Band bottom of a rectangular array of quantum dots with plane group pg

A particle in the infinite continuum has H = −∇²/(4π²) + V. The cell is spanned by perpendicular vectors of lengths 1 and 0.8. With centres in fractional coordinates, V = −1 in discs of radius 0.08 centred at (0.15, 0.65) and (0.85, 0.15); V = −0.6 in discs of radius 0.17 centred at (1/2, 0) and (1/2, 1/2); and V = 0 elsewhere. Bound its least energy E₀.

Bounds are rounded outwards (lower ones down, upper ones up), and each term in a sum's upper bound is rounded up. Percentage widths come from the printed numbers.

The discs fill f = 2×π×0.08²/0.8 ≈ 0.0502655 and 2×π×0.17²/0.8 ≈ 0.22698 of the cell. So ⟨V⟩ ≈ −0.186454, its variance is σ² ≈ 0.09721, and −1 ≤ E₀ ≤ −0.1864. Wave vectors are listed in the reciprocal basis, so exp(2πi G·r) is periodic for integers G = (h, j), and |G|² = h² + 1.5625j². The ground state is periodic, and every wave but the constant has kinetic energy t = |G|² ≥ 1. Temple's bound is ⟨V⟩ − σ²/(1 − 1 − ⟨V⟩) ≥ −0.708. Capping all those t at 1 lowers H to 1 + V minus the projector on the constant. So E is a lower bound if 1 + V − E is positive, with harmonic mean at least 1. At E = −0.3352 that mean is 1/(0.0502655/0.3352 + 0.22698/0.7352 + 0.7227545/1.3352) ≈ 1.000003.

The Fourier coefficients are V(G) = Σ V f F S, where F = 2J₁(x)/x at x = 2π|G| × radius, and S is the mean of exp(−2πi G·r) over the centres. Let w sum |V(G)|² over a set of equivalent G, so that by Parseval the w total σ². Among the first shells, it vanishes for (0, 1). Off the constant, H ≥ t − 1, so by the Schur complement any E below 0 with Σ w/(t − 1 − E) ≤ ⟨V⟩ − E is a lower bound. Try E = −0.2613, with F and w calculated from unrounded values:

G | count | t | x | F | S | w | w/(t − 0.7387) ≤
(1, 0) | 2 | 1 | 0.50, 1.07 | 0.969, 0.864 | 0.588, −1 | 0.015858 | 0.06069
(1, 1) | 4 | 2.5625 | 0.80, 1.71 | 0.921, 0.676 | 0.655 + 0.476i, 0 | 0.005614 | 0.00308
(2, 0) | 2 | 4 | 1.01, 2.14 | 0.879, 0.528 | −0.309, 1 | 0.006796 | 0.00209
(2, 1) | 4 | 5.5625 | 1.19, 2.52 | 0.834, 0.391 | 0.769 + 0.559i, 0 | 0.006363 | 0.00132
(0, 2) | 2 | 6.25 | 1.26, 2.67 | 0.815, 0.337 | −0.309 − 0.951i, 1 | 0.005254 | 0.00096
(1, 2) | 4 | 7.25 | 1.35, 2.88 | 0.788, 0.267 | −0.182 − 0.559i, −1 | 0.009545 | 0.00147
(3, 0) | 2 | 9 | 1.51, 3.20 | 0.741, 0.162 | −0.951, −1 | 0.006614 | 0.00081

The remaining 0.04117, or 42% of σ², has t ≥ 10.25 and adds at most 0.00433. The total, 0.07475, is under ⟨V⟩ − E ≥ 0.07484, so E₀ ≥ −0.2613, which beats −0.3352.

Now keep all waves below t = Λ, and write [g] for a function's matrix in them. Schur's bound subtracts ([V²] − [V]²)/(Λ − 1 − E) from [V]. Capping the kinetic energy at Λ replaces [V] by [1/(Λ + V − E)]⁻¹ − Λ + E, since a positive g is at least [1/g]⁻¹. Either way, E is a lower bound if t plus that matrix has no eigenvalue below E.

waves | Λ | Ritz (upper) | Schur | capped | width/(⟨V⟩ − E₀) | time
1 | 1 | −0.18 | −0.42 | −0.34 | 603% | 2 ms
9 | 4 | −0.204 | −0.230 | −0.227 | 87% | 3 ms
23 | 10.25 | −0.2114 | −0.2161 | −0.2158 | 17% | 4 ms
71 | 29 | −0.21274 | −0.21352 | −0.21350 | 2.9% | 13 ms
199 | 80.6 | −0.21294 | −0.21312 | −0.21312 | 0.68% | 0.1 s
603 | 239 | −0.212989 | −0.213023 | −0.213023 | 0.13% | 1.8 s

So −0.213023 ≤ E₀ ≤ −0.212989. The table's percentages take ⟨V⟩ − E₀ as 0.026535. From 71 waves on, the width falls about as Λ^−1.5. The Ritz state has kinetic energy 0.027, and 4.8% and 32% of its weight in the two sets of discs, which fill 5.0% and 23%.

Second-order perturbation theory has Σw/t ≈ 0.01586 + 0.00219 + 0.00170 + 0.00114 + 0.00084 + 0.00132 + 0.00073, plus at most 0.00402. Its energy, in [−0.2143, −0.2102], isn't placed on either side of E₀ by these bounds.

At other strengths:

V scaled by | ⟨V⟩ | capped, one wave | E₀ from 199 waves
−1 | 0.1865 | 0.1186 | [0.16286, 0.16301]
0.25 | −0.0466 | −0.0534 | [−0.04823, −0.04821]
1 | −0.1865 | −0.3352 | [−0.21312, −0.21294]
4 | −0.7458 | −3.0732 | [−1.1678, −1.1652]